Second-order bounds on the dipole moment μ_z of vinylene carbonate

Vinylene carbonate, C₃H₂O₃, is the planar ring O–C(O)–O–CH–CH, numbered 1 to 5 in that order, with O6 on C2. The ring atoms lie on a circle in the yz plane, with z pointing from its centre to C2 and numbers increasing from +z towards +y, and outside bonds are radial. Its bonds, and their symmetric copies, are O1–C2 = 1.37, O3–C4 = 1.36, C4–C5 = 1.35, C2–O6 = 1.19 and C–H = 1.09 Å. Ĥ is the Coulomb Hamiltonian of 8 π electrons (36 more are frozen) in 6 orbitals: π₁² π₂² π₃² π₄² of Hartree–Fock (RHF) in cc-pVDZ, and the 2 virtual π combinations closest to the STO-3G space. Its rounded integrals define a finite-basis problem, not the continuum one. Energies are in Eh, with totals counted from E(RHF) = −339.356 Eh. The Fock levels are π₁ −0.727 (28% each on O1 and O3), π₂ −0.592 (46% each on O1 and O3), π₃ −0.533 (57% on O6), π₄ −0.362 (33% each on C4 and C5), π₅ 0.250 (46% each on C4 and C5) and π₆ 0.259 (60% on C2). Percentages are uncertified weights of orbitals on atoms and, below, of vectors in excitations i → a of the RHF determinant (only the largest are listed).

ψ is the lowest of 57 ¹A₁ states (in C₂v), and A is the dipole moment μ_z, Σqz over all charges q, about the centre of nuclear charge (in D). Operators are projected on these states. Enclose ⟨A⟩ in ψ with a width quadratic in the error of the trial states φ: the normalized Møller–Plesset wavefunctions through a given order. A sharp floor under the second level may be used. Bounds are rounded outwards. Widths are taken from the printed bounds; other table entries, intermediate steps and diagnostics use unrounded values.

As exceptions, shares of the width and ratios quoted in the text come from the printed numbers. The bound s on the sine of φ's angle to ψ is rounded up.

The one-electron matrix of A has the rounded eigenvalues −9.39, −3.83, 0.08, 0.15, 6.31, 6.54, and the frozen electrons add −2.09. Filling the unrounded ones from either end with 4 pairs gives A₋ = −28.1 ≤ A ≤ A₊ = 24.1. The second ¹A₁ level (87% π₄ → π₆), rounded down, is β = 0.345. A verified Cholesky factorization of Ĥ − β plus a rank-one term proves that only ψ lies below it (this step needs the whole matrix, and is not timed below). Let E and a be the means in φ, r = (Ĥ − E)φ, σ = ‖r‖ and f = (A − a)φ. By Temple and Eckart, the sine of φ's angle to ψ is at most s = σ/√(σ² + (β − E)²).

For x ⊥ φ, subtracting [Ĥ, |x⟩⟨φ| − |φ⟩⟨x|] from A leaves ⟨A⟩ unchanged since ψ is an eigenstate (the hypervirial theorem). In φ, the mean becomes a′ = a − 2⟨r, x⟩ and the spread ρ = ‖f − Kx‖, where K is Ĥ − E projected off φ. Splitting ψ along and across φ then puts ⟨A⟩ between a′ ∓ 2sρ + s²(A∓ − a′ ∓ 2σ‖x‖), and solving Kx ≈ f removes the term linear in s.

Order 3 has E = −0.0493 and σ = 0.01779, so s = 0.01779/√(0.01779² + 0.3943²) ≈ 0.0451. It has a = −4.757, ‖f‖ = 4.374 and ⟨r, f⟩ = −0.0184. On f, K has mean 0.46905 and root mean square 0.47764, so the best multiple is x = (0.46905/0.47764²) f = 2.06 f, with ρ = 4.374×√(1 − (0.46905/0.47764)²) ≈ 0.826. With x minimizing ρ among m vectors f, Kf, …:
m | ms | ρ | ‖x‖ | a′ | 2sρ | lower | upper
0 | – | 4.37 | 0 | −4.757 | 0.394 | −5.20 | −4.30
1 | 0.1 | 0.826 | 8.99 | −4.681 | 0.0744 | −4.81 | −4.54
2 | 0.4 | 0.381 | 9.46 | −4.668 | 0.0344 | −4.76 | −4.57
4 | 0.6 | 0.0693 | 9.69 | −4.664 | 0.00625 | −4.72 | −4.59
8 | 0.9 | 0.00192 | 9.70 | −4.664 | 0.000173 | −4.72 | −4.60
16 | 1 | 4.63×10⁻⁷ | 9.70 | −4.664 | 4.17×10⁻⁸ | −4.72 | −4.60

At m = 4 the bounds are −4.664 − 0.00625 − 0.00203×(23.44 + 0.34) and −4.664 + 0.00625 + 0.00203×(28.76 + 0.34). The two terms in ρ are then 9.6% of the width, against 88% at m = 0. The last x is 48% π₄ → π₆, 29% π₃ → π₆ and 14% π₂ → π₅, and its largest contributions to a′ − a are 0.030 (π₃ → π₆), 0.023 (π₄ → π₆) and 0.015 (π₃² → π₆²).

Diagonalization gives −4.664100, from which these errors are counted. Each row uses the first m within 15% of its best width, and the last column divides its width by 0.330, the distance from RHF's −4.994 to the uncertified true −4.664 (A₋ or A₊ marks a bound no better than that):
φ | dimension | σ | s | error of a | of the last a′ | width at m = 0 | m used | lower | upper | relative width
RHF | 1 | 0.214 | 0.527 | −0.33 | 0.0037 | 25 | 2 | −14 | 6 | 61
order 1 | 25 | 0.0831 | 0.211 | −0.30 | 0.0028 | 6.1 | 4 | −5.9 | −3.2 | 8.2
order 2 | 57 | 0.0372 | 0.0944 | −0.18 | −0.00038 | 2.2 | 4 | −4.90 | −4.38 | 1.6
order 3 | 57 | 0.0178 | 0.0451 | −0.093 | −0.00030 | 0.90 | 4 | −4.72 | −4.59 | 0.39
order 4 | 57 | 0.00872 | 0.0221 | −0.045 | −8.9×10⁻⁵ | 0.42 | 8 | −4.676 | −4.649 | 0.082
order 6 | 57 | 0.00206 | 0.00523 | −0.0095 | −3.2×10⁻⁶ | 0.093 | 8 | −4.6648 | −4.6633 | 0.0045
order 8 | 57 | 0.000434 | 0.00111 | −0.0016 | 2.0×10⁻⁸ | 0.020 | 8 | −4.664132 | −4.664062 | 0.00021

From order 1 to order 8, s falls 190-fold, the plain width 300-fold and the corrected one 39000-fold. The RHF value, −4.99446095, is first excluded by order 2, and order 8 proves that correlation in this space raises ⟨A⟩ by 0.330328 to 0.330399 D. ⟨A⟩ is negative, as order 1 is the first to prove. Of the uncertified shift, 0.330, changes of occupation (chiefly π₁ −0.010, π₃ −0.036, π₄ −0.064, π₅ +0.072 and π₆ +0.042) supply 0.186. The other 0.144 is off-diagonal, A_pq times the density matrix, with its largest terms from π₃–π₆ (2×2.05×0.0357 ≈ 0.15), π₃–π₄ (2×4.45×(−0.0110) ≈ −0.098) and π₄–π₆ (2×2.07×0.0200 ≈ 0.083).